Lowest level of a polyomino of 15 squares with repulsive, hard and free walls

· · A B · ·
· C D E F G
· H I J K ·
L M N O · ·

In the union of these 15 unit squares, a particle has the energy ∫|∇ψ|² + ∮αψ², so that ∂ψ/∂n + αψ = 0 on the boundary. Here α = 0 (free, or Neumann) along the left of A; α = ∞ (hard, ψ = 0) along the right of K and the top of FG; and α = 5 on every other wall. Bound the lowest eigenvalue λ, in the continuum. Also bound s = ∫ψ² over the walls with α = 5, for the normalized ground state.

Bounds are rounded outwards (lower ones down, upper ones up). Gaps and the bounds on s come from the printed numbers.

Along a straight run of squares, the energy per unit probability is at least the lowest level of an interval with the same length and end coefficients.

direction | runs | length | α at the ends | level ≥
along x | AB | 2 | 0, 5 | 0.510
along x | CDEFG | 5 | 5, 5 | 0.338
along x | HIJK | 4 | 5, ∞ | 0.559
along x | LMNO | 4 | 5, 5 | 0.510
along y | ADIN, BEJO | 4 | 5, 5 | 0.510
along y | CHM | 3 | 5, 5 | 0.856
along y | FK | 2 | 5, ∞ | 2.048
along y | G | 1 | 5, ∞ | 7.041
along y | L | 1 | 5, 5 | 5.218

No square's two runs are cheaper than D's, so slicing gives λ ≥ 0.848.

From above, try a piecewise bilinear ψ with these corner values:

 ·  ·  3  2  1  ·  ·
 ·  0  8 14  0  0  0
 ·  4 18 20 12  0  0
 0  3 15 17  5  0  ·
 0  1  3  3  0  ·  ·

Summed over A to O, ∫|∇ψ|² = (520 + 688 + 1056 + 496 + 1248 + 576 + 0 + 1042 + 78 + 766 + 556 + 34 + 688 + 1024 + 960)/6 = 1622 and ∫ψ² = (1888 + 952 + 2544 + 8344 + 5376 + 576 + 0 + 4120 + 11064 + 6940 + 916 + 52 + 1408 + 3760 + 1866)/36 = 2767/2. The integral of ψ² is 253/3 where α = 5. So λ ≤ 12262/8301 ≤ 1.478.

Hersch's method gives each shared edge its own number p, and adds p∫ψ² over that edge to the energy on one side and −p∫ψ² on the other, which changes nothing in total. Each square then separates into intervals with these Robin coefficients at their ends (α at walls), and λ is at least the lowest square's level. The table gives each interval's two coefficients and its ground state, with rounded constants and coordinates measured within the square, and adds up the exact levels, each rounded down.

square | x ends: ground state | y ends: ground state | level ≥
A | (0, 0.23): cos(0.462x) | (−0.38, 5): sin(1.01(1−y) + 0.20) | 0.213 + 1.023 = 1.236
B | (−0.23, 5): sin(1.15(1−x) + 0.23) | (−0.87, 5): sinh(0.305(1−y) + 0.061) | 1.316 − 0.093 = 1.223
C | (5, −0.96): sinh(0.573x + 0.12) | (−0.1, 5): sin(1.25(1−y) + 0.24) | −0.328 + 1.553 = 1.225
D | (0.96, 0.22): cos(0.989x − 0.77) | (−0.08, 0.38): cos(0.495y + 0.16) | 0.978 + 0.244 = 1.222
E | (−0.22, 1.28): sin(0.754(1−x) + 0.53) | (−0.01, 0.87): cos(0.809y + 0.012) | 0.569 + 0.654 = 1.223
F | (−1.28, 2.42): sinh(1.21(1−x) + 0.55) | (0.11, ∞): sin(1.64(1−y)) | −1.453 + 2.682 = 1.229
G | (−2.42, 5): sinh(2.41(1−x) + 0.52) | (5, ∞): sin(2.65(1−y)) | −5.791 + 7.041 = 1.250
H | (5, −0.52): sin(0.855x + 0.17) | (0.45, 0.1): cos(0.707y − 0.57) | 0.731 + 0.500 = 1.231
I | (0.52, 0.18): cos(0.799x − 0.58) | (0.6, 0.08): cos(0.767y − 0.66) | 0.637 + 0.588 = 1.225
J | (−0.18, 1.1): cos(0.740x + 0.24) | (0.86, 0.01): cos(0.821y − 0.81) | 0.547 + 0.673 = 1.220
K | (−1.1, ∞): sinh(0.553(1−x)) | (5, −0.11): sin(1.24y + 0.24) | −0.307 + 1.535 = 1.228
L | (5, −2.03): sinh(2.00x + 0.42) | (5, 5): sin(2.28y + 0.43) | −3.993 + 5.218 = 1.225
M | (2.03, −0.49): sin(0.598x + 0.29) | (5, −0.45): sin(0.938y + 0.19) | 0.357 + 0.879 = 1.236
N | (0.49, 0.24): cos(0.822x − 0.54) | (5, −0.6): sin(0.745y + 0.15) | 0.675 + 0.554 = 1.229
O | (−0.24, 5): sin(1.14(1−x) + 0.22) | (5, −0.86): sinh(0.260y + 0.052) | 1.297 − 0.068 = 1.229

Hence λ ≥ 1.220, set by J. Subdividing tightens this. Each row below uses the optimal p on its grid for the lower bound, and Rayleigh–Ritz with piecewise biquadratic functions for the upper one. Graded parts grow as 1:3:5:… from both ends.

parts per side | numbers p | functions | lower | upper | gap/upper | time
1 | 20 | 73 | 1.226 | 1.312 | 6.6% | 10 ms
2 equal | 100 | 267 | 1.252 | 1.298 | 3.5% | 20 ms
4 graded | 440 | 1015 | 1.272 | 1.289 | 1.3% | 50 ms
8 graded | 1840 | 3951 | 1.2800 | 1.2864 | 0.50% | 0.2 s
16 graded | 7520 | 15583 | 1.2831 | 1.2855 | 0.19% | 1.0 s

If α = 5 is changed to β, the old ground state shows that the new level is at most 1.2855 + (β − 5)s.

β | lower | upper | hence
2.5 | 1.0989 | 1.1027 | s ≤ 0.0747
4.5 | 1.2583 | 1.2619 | s ≤ 0.0544
5.5 | 1.3025 | 1.3061 | s ≥ 0.0340
7.5 | 1.3609 | 1.3645 | s ≥ 0.0301

The best biquadratic trial state has s = 0.0439, with 23.1% along the bottom of LMNO, 20.5% along the left of CH, 18.1% along the top of C, 15.5% along the top of AB and 22.8% along the other seven.